Choosing moments to bound the energy of o-terphenyl in the Hubbard model

The molecule is C₁₈H₁₄, with the SMILES c1ccc(-c2ccccc2-c2ccccc2)cc1. Its 18 carbons, numbered in that order, have one π orbital each, and the 20 bonds are 1–2–…–16, 17–18, 1–18, 4–17, 5–10 and 11–16. The Hamiltonian is H = −t Σ hᵢⱼ + U Σ nᵢ↑nᵢ↓, where hᵢⱼ = Σσ (c†ᵢσ cⱼσ + h.c.) hops along a bond. Here t = 1 and U = 2, so energies are in units of t.

E₀ is the lowest energy of this finite lattice model with 18 π electrons. Which of 10 families of constraints raise a lower bound on it most?

Bounds are rounded outwards (lower ones down, upper ones up), and in the table of candidates, shares between 1.5% and 2% are rounded down. Unless stated otherwise, gaps and percentages come from the printed numbers.

The Hückel levels are ±2.394, ±2.081, ±1.855, ±1.335, ±1.289, ±1 (twice), ±0.824 and ±0.610, so 18 free electrons close a shell below a gap of 1.220, at a total of −24.78. With the interaction, the best determinant found gives E₀ ≤ −15.777, and a matrix-product state of bond dimension 200 gives E₀ ≤ −16.951. Their difference, 1.174, serves as the correlation energy.

A ground state makes the matrix ⟨A†B⟩ positive semidefinite for A, B in any list of operators, and has ⟨A†(Σnᵢ − 18)⟩ = 0, so the least ⟨H⟩ under these conditions is a lower bound. The first list has 1, cᵢσ, nᵢ, nᵢ↑nᵢ↓, cᵢ↑cᵢ↓, the spins Sᵢ and their adjoints. Averaging over spin rotations, particle–hole conjugation and the eight permutations of the atoms that preserve H leaves 244 unknown moments, and the bound is −24.778, which up to rounding is no better than dropping the interaction. No state has the optimal moments found. They make atom 4 empty, single and double with probabilities p₀ = 0.000, p₁ = 1.000 and p₂ = 0.000, for which Cauchy–Schwarz limits √(⟨h₃₄⟩² + ⟨h₄₅⟩² + ⟨h₄,₁₇⟩²) to √(8p₁)(√p₀ + √p₂) = 0.00, yet they have √(1.231² + 0.759² + 1.231²) = 1.90.

At atom 4 the equations of motion are
  [c₄↑, H] = −c₃↑ − c₅↑ − c₁₇↑ + 2n₄↓c₄↑,
  [n₄↓c₄↑, H] = 2n₄↓c₄↑ − (n₄↓c₃↑ − S⁻₄c₃↓ + c†₃↓c₄↑c₄↓) − (n₄↓c₅↑ − S⁻₄c₅↓ + c†₅↓c₄↑c₄↓) − (n₄↓c₁₇↑ − S⁻₄c₁₇↓ + c†₁₇↓c₄↑c₄↓).
They suggest some of these 10 candidates, each taken together with adjoints, spin-rotated images and i ↔ j:
- Hubbard operators: nᵢ↓cᵢ↑ on the 18 atoms
- singlet pairs: cᵢ↑cⱼ↓ − cᵢ↓cⱼ↑ on the 20 bonds
- triplet pairs: cᵢ↑cⱼ↑ on the 20 bonds
- spin-dressed electrons: Sᶻᵢcⱼ↑ + S⁻ᵢcⱼ↓ on the 20 bonds
- charge-dressed electrons: nᵢcⱼ↑ on the 20 bonds
- pair-dressed holes: c†ⱼ↓cᵢ↑cᵢ↓ on the 20 bonds
- assisted hops: Σσ (nᵢ,−σ − ½)c†ᵢσ cⱼσ on the 20 bonds
- distant pairs: cᵢσ cₖσ′ on the 26 pairs i, k two bonds apart
- three-site operators: the spin-½ parts of c†cc, one factor per atom, on the 26 connected triples
- stationarity conditions: ⟨[H, A†B]⟩ = 0, true of any eigenstate, for A and B of the form cᵢ↑ or nᵢ↓cᵢ↑

Each round tries every candidate left. The table gives the share of the remaining gap that it closes, and the best is kept. A row ends when its family is kept, and too large means over 3500 moments. Nothing tried in round 5 reaches 2%, so we stop there. Figures for sets whose bounds aren't printed use unrounded values.

candidate | round 1 | round 2 | round 3 | round 4 | round 5
Hubbard operators | 92%
singlet pairs | 41% | 0% | 0% | 8%
triplet pairs | 0% | 0% | 0% | 0% | <0.1%
spin-dressed electrons | 0% | 55%
charge-dressed electrons | 55% | 25% | 4% | too large | too large
pair-dressed holes | 45% | 9% | 1% | too large | too large
assisted hops | 38% | 0% | 0% | too large | too large
distant pairs | 0% | 0% | 0.1% | 1% | 1.7%
three-site operators | 0% | 16% | 37%
stationarity conditions | 0% | 0% | <0.1% | 1% | 1%

round | added | moments | largest block | seconds for the kept set | E₀ ≥ | gap/correlation energy
1 | Hubbard operators | 317 | 14 | 0.1 | −17.610 | 56%
2 | spin-dressed electrons | 595 | 28 | 0.3 | −17.249 | 25%
3 | three-site operators | 3174 | 82 | 24 | −17.140 | 16%
4 | singlet pairs | 3194 | 82 | 24 | −17.125 | 15%

The spin-dressed electrons work together with the Hubbard operators: they raise the bound by under 0.001 in round 1, but by 0.361 in round 2. Once the Hubbard operators are in, the gain from charge-dressed electrons falls from 4.336 to 0.164. Leaving one family out of the final set multiplies its gap by 7.6 (Hubbard operators), 3.1 (spin-dressed electrons), 1.71 (three-site operators) and 1.09 (singlet pairs).

Here are some uncertified moments of the optima found, beside the symmetry-averaged trial state's. Spin correlations are left out where the energy needn't fix them yet.

moment | round 1 | round 2 | round 4 | trial state
⟨n₁↑n₁↓⟩ | 0.151 | 0.167 | 0.172 | 0.181
⟨n₂↑n₂↓⟩ | 0.156 | 0.170 | 0.174 | 0.181
⟨n₃↑n₃↓⟩ | 0.149 | 0.166 | 0.170 | 0.181
⟨n₄↑n₄↓⟩ | 0.164 | 0.182 | 0.186 | 0.193
⟨n₅↑n₅↓⟩ | 0.159 | 0.178 | 0.183 | 0.194
⟨n₆↑n₆↓⟩ | 0.149 | 0.166 | 0.171 | 0.181
⟨n₇↑n₇↓⟩ | 0.152 | 0.168 | 0.172 | 0.182
⟨h₁₂⟩ | 1.227 | 1.238 | 1.239 | 1.251
⟨h₂₃⟩ | 1.268 | 1.276 | 1.277 | 1.281
⟨h₃₄⟩ | 1.129 | 1.152 | 1.157 | 1.180
⟨h₄₅⟩ | 0.802 | 0.775 | 0.768 | 0.721
⟨h₅₆⟩ | 1.149 | 1.169 | 1.173 | 1.192
⟨h₅,₁₀⟩ | 1.034 | 1.068 | 1.077 | 1.112
⟨h₆₇⟩ | 1.257 | 1.268 | 1.269 | 1.275
⟨S₁·S₂⟩ | – | −0.259 | −0.240 | −0.235
⟨S₂·S₃⟩ | – | −0.272 | −0.255 | −0.246
⟨S₃·S₄⟩ | – | −0.226 | −0.205 | −0.204
⟨S₄·S₅⟩ | – | −0.119 | −0.092 | −0.069
⟨S₅·S₆⟩ | – | −0.233 | −0.212 | −0.208
⟨S₅·S₁₀⟩ | – | −0.199 | −0.174 | −0.177

With the multipliers checked in interval arithmetic, the families kept give −17.125 ≤ E₀ ≤ −16.951. For other values of U, here is the bracket with the first list and Hubbard operators, and the share of it that one more family closes. Families that would need 1800 moments or more in the original model are left out.

U | 1 | 4 | 8 | 16
E₀ ≤ | −20.567 | −11.575 | −6.480 | −3.356
E₀ ≥ | −20.758 | −13.213 | −8.489 | −4.752
singlet pairs | 0% | 0% | 0% | 0%
triplet pairs | 0% | 0% | 0% | 0%
spin-dressed electrons | 53% | 51% | 50% | 54%
charge-dressed electrons | 27% | 21% | 19% | 16%
pair-dressed holes | 11% | 7% | 5% | 2%
assisted hops | 0% | 0% | 0% | 0%
distant pairs | 0% | 0% | 0% | 0%
stationarity conditions | 0% | 0% | 0% | 0%